Entropy of a four-state model with exclusions up to second neighbours on the square lattice

Each site of the infinite square lattice is in one of the states a, b, c, d. Horizontal, vertical and diagonal neighbours may not form the pairs bd, cc or cd, in either order. All allowed configurations have weight 1. Bound κ = lim Z^(1/N), where Z sums these weights on a rectangle of N sites with free boundaries. The entropy per site is ln κ.

Bounds are rounded outwards (lower ones down, upper ones up), and the gaps between them come from the printed numbers.

Let λₙ and μₙ be the growth factors of Z per row on an open strip and on a cylinder, with rows of n sites. Building Z column by column instead uses a matrix S that is symmetric, because the weights are mirror symmetric. Rayleigh's principle for S, with half of a strip as trial vector, gives κ^(n−m) ≥ λₙ/λₘ for odd m < n, and tr Sⁿ gives κⁿ ≤ μₙ for even n (Calkin–Wilf).

Each growth factor is the top eigenvalue of a transfer matrix T. Rows equivalent under spatial symmetry form one class, as do those joined by a slash, which continue alike. Entry (i, j) sums the weights of all rows of class j that can follow one of class i. Rows that are forbidden, or that nothing can follow, are left out.

Strip of 1, on a, b, c, d: T = [1 1 1 1; 1 1 1 0; 1 1 0 0; 1 0 0 1] has the characteristic factor x⁴ − 3x³ − x² + 3x + 1, so λ₁ ≈ 2.9563.
Strip of 2, on aa, ab/bb, ac/bc, ad/dd: T = [1 3 4 3; 1 3 4 0; 1 3 0 0; 1 0 0 3] has the characteristic factor x⁴ − 7x³ − 7x² + 57x + 36, so λ₂ ≈ 6.6378. Closing it changes nothing, so μ₂ = λ₂.
Strip of 3, on aaa, aab, aac, aad, aba/abb/bab/bbb, abc/bac/bbc, aca/acb/bcb/cac/cbc, ada/add/dad/ddd, bad, cad: T = [1 2 2 2 5 6 6 5 2 2; 1 2 2 1 5 6 6 0 1 1; 1 2 1 1 5 3 0 0 1 0; 1 1 1 2 0 0 0 5 1 1; 1 2 2 0 5 6 6 0 0 0; 1 2 1 0 5 3 0 0 0 0; 1 2 0 0 5 0 0 0 0 0; 1 0 0 2 0 0 0 5 0 0; 1 1 1 1 0 0 0 0 1 1; 1 1 0 1 0 0 0 0 1 0], so λ₃ ≈ 16.504.
Cylinder of 3, on aaa, aab/abb/bbb, aac/abc/bbc, aad/add/ddd: T = [1 7 12 7; 1 7 12 0; 1 7 0 0; 1 0 0 7] maps (31, 29, 16, 4) to (454, 426, 234, 59), so 234/16 ≤ μ₃ ≤ 59/4. Numerically, μ₃ ≈ 14.666.
Cylinder of 4, on aaaa, aaab, aaac, aaad, aabb/abab/abbb/bbbb, aabc/abac/abbc/abcb/bbbc, aadd/adad/addd/dddd, abad, acac/acbc/bcbc, acad: T = [1 4 4 4 11 28 11 4 8 4; 1 4 4 1 11 28 0 1 8 1; 1 4 1 1 11 7 0 1 0 0; 1 1 1 4 0 0 11 1 0 1; 1 4 4 0 11 28 0 0 8 0; 1 4 1 0 11 7 0 0 0 0; 1 0 0 4 0 0 11 0 0 0; 1 1 1 1 0 0 0 1 0 1; 1 4 0 0 11 0 0 0 0 0; 1 1 0 1 0 0 0 1 0 0] maps (244, 236, 130, 24, 234, 129, 13, 18, 101, 14) to (9069, 8758, 4837, 881, 8702, 4795, 483, 666, 3762, 522), so 881/24 ≤ μ₄ ≤ 522/14. Numerically, μ₄ ≈ 37.174.

Each eigenvalue lies between a Rayleigh quotient and the largest ratio (Tv)ᵢ/vᵢ of a positive vector (Collatz–Wielandt), and what follows uses those enclosures unrounded, or the exact values. The table takes the best m, and gives the least gap so far in ln κ over the entropy, Δ ≈ 0.902 per site. The time at n = 5 includes finding μ₅.
n | m | κ ≥ | κ ≤ | gap/Δ | time
2 | 1 | 2.2453 | 2.5764 | 15% | <0.01 s
3 | 1 | 2.3627 | – | 9.6% | <0.01 s
4 | 3 | 2.4392 | 2.4693 | 1.4% | <0.01 s
5 | 3 | 2.4546 | – | 0.66% | 0.01 s
6 | 5 | 2.4599 | 2.4641 | 0.19% | 0.05 s
7 | 5 | 2.4623 | – | 0.081% | 0.04 s
8 | 7 | 2.46290 | 2.46355 | 0.029% | 1 s
9 | 7 | 2.46331 | – | 0.011% | 1 s

Parity matters here: λ₃/λ₂ = 2.486 exceeds κ and μ₃^(1/3) = 2.448 is below κ. The trial vector may also weight the states a, b, c, d along each side of the strip: (2, 2, 1, 0) lifts √(λ₃/λ₁) from 2.3627 to 2.4607, and (5, 5, 3, 0) lifts √(λ₅/λ₃) from 2.45469 to 2.46344.

Altogether 2.46344 ≤ κ ≤ 2.46355, so 0.901558 ≤ ln κ ≤ 0.901604. With activities exp(∓0.02) for state a, μ₈ gives κ ≤ 2.44181 and κ ≤ 2.48573. By convexity, with κ ≥ 2.46344, its share ρ of the sites obeys 0.4409 ≤ ρ ≤ 0.4504.